Extinction rate of a population with splitting, coalescence and gap filling

Each site of an infinite chain is empty (0) or holds a particle (1). Strings of adjacent sites change as follows:
1 → 0 at rate 1
010 → 101 at rate 0.5
11 → 10 and 11 → 01 at rate 0.75 each
101 → 111 at rate 1.5
Bound the gap α above the empty state: the supremum of the rates at which the mean particle number decays exponentially from every finite start.

Bounds are rounded outwards (lower ones down, upper ones up). The percentage width comes from the printed bounds.

Let [w] count the occurrences of a pattern w, with * for any site, and let a prime denote the expected rate of change. Empty sites can be eliminated, as in [10] = [1] − [11]. Then
[1]′ = −0.5[1] − 2.5[11] + 1.5[1*1] − [111]
[11]′ = −3.5[11] + 4[1*1] − 5.5[111] − 0.5[1*11] − 0.5[11*1] + [1111]
[1*1]′ = 0.5[1] − [11] − 3[1*1] + [1**1] + 0.75[1*11] + 0.75[11*1] − 4[1111] − 0.5[1**11] + 0.5[1*111] − 0.5[11**1] + 0.5[111*1]
[111]′ = 1.5[1*1] − 7.5[111] + 2[1*11] + 2[11*1] − 5.5[1111] − [11*11] + [11111]

Lower bounds. These equations need not close. It is enough to find a combination F, at least a multiple of the particle number, with F′ ≤ −γF in every finite configuration; then α ≥ γ.
- F = [1] has F′ = −0.5[1] − 2.5[11] + 1.5[1*1] − [111]. On the configurations 1, 11, 101, 111, 1001, 1011, 1101, 1111, −F′/F is 0.50, 1.75, −0.25, 2.00, 0.50, 0.83, 0.83, 2.13. In general −F′ + F = 3.5[11] + 1.5[001] + 0.5[011] ≥ 0, which does not show decay.
- F = 5[1] − 2[11] = 3[1] + 2[01] has F′ = −2.5[1] − 5.5[11] − 0.5[1*1] + 6[111] + [1*11] + [11*1] − 2[1111]. On the configurations 1, 11, 101, 111, 1001, 1011, 1101, 1111, −F′/F is 0.50, 1.31, 0.55, 1.18, 0.50, 0.96, 0.96, 1.11. In general −F′ − 0.5F = [11] + 4[011] + [0011] + 0.5[0101] + 0.5[1100] ≥ 0, so α ≥ 0.5.
- F = 30[1] − 17[11] − 5[1*1] + 6[111] = 14[1] + 10[01] + 5[001] + [010] has F′ = −17.5[1] − 10.5[11] + [1*1] + 18.5[111] − 5[1**1] + 16.75[1*11] + 16.75[11*1] − 30[1111] + 2.5[1**11] − 2.5[1*111] + 2.5[11**1] − 6[11*11] − 2.5[111*1] + 6[11111]. On the configurations 1, 11, 101, 111, 1001, 1011, 1101, 1111, −F′/F is 0.58, 1.06, 0.62, 0.95, 0.67, 0.74, 0.74, 0.90. In general −F′ − 0.57F = 0.17[1] + 0.23[001] + 0.35[111] + 8.25[0011] + 1.08[0101] + 2.5[1001] + 9.67[1100] + 1.5[1111] + 2.5[00011] + 2.5[01001] + [01010] ≥ 0, so α ≥ 0.57.

Upper bounds. Ending the process once its particles span more than 3 sites only speeds the decay. The shapes 1, 11, 101, 111 then have the generator G = [[−1.5,0,0.5,0], [3.5,−3.5,0,0], [2,0,−4.5,1.5], [0,3.5,2.5,−6]]. The vector f = (7, 9, 8, 10) has −Gf = (6.5, 7, 7, 8.5) ≤ 0.929f, so α ≤ 0.929. Widths 2, 4, 6, 9, 12 with f optimized give 1.51, 0.741, 0.679, 0.66889, 0.668204 (the last in 4 s).

An F with F′ ≥ −γF likewise gives α ≤ γ. Linear programs over the patterns up to each length, verified in integers, give:
length | α ≥ | α ≤ | seconds
1 | fails (≈ −1.0) | 2.50 | 0.2
2 | 0.500 | 1.17 | 0.2
3 | 0.588 | 0.850 | 0.2
4 | 0.620 | 0.736 | 0.2
5 | 0.6630 | 0.693 | 0.4
6 | 0.66734 | 0.6771 | 0.7
8 | 0.668130 | 0.6695 | 15

So 0.668130 ≤ α ≤ 0.668204, a width of 0.011% of the upper bound. Of the lengths tried, 2 is the first to prove exponential extinction.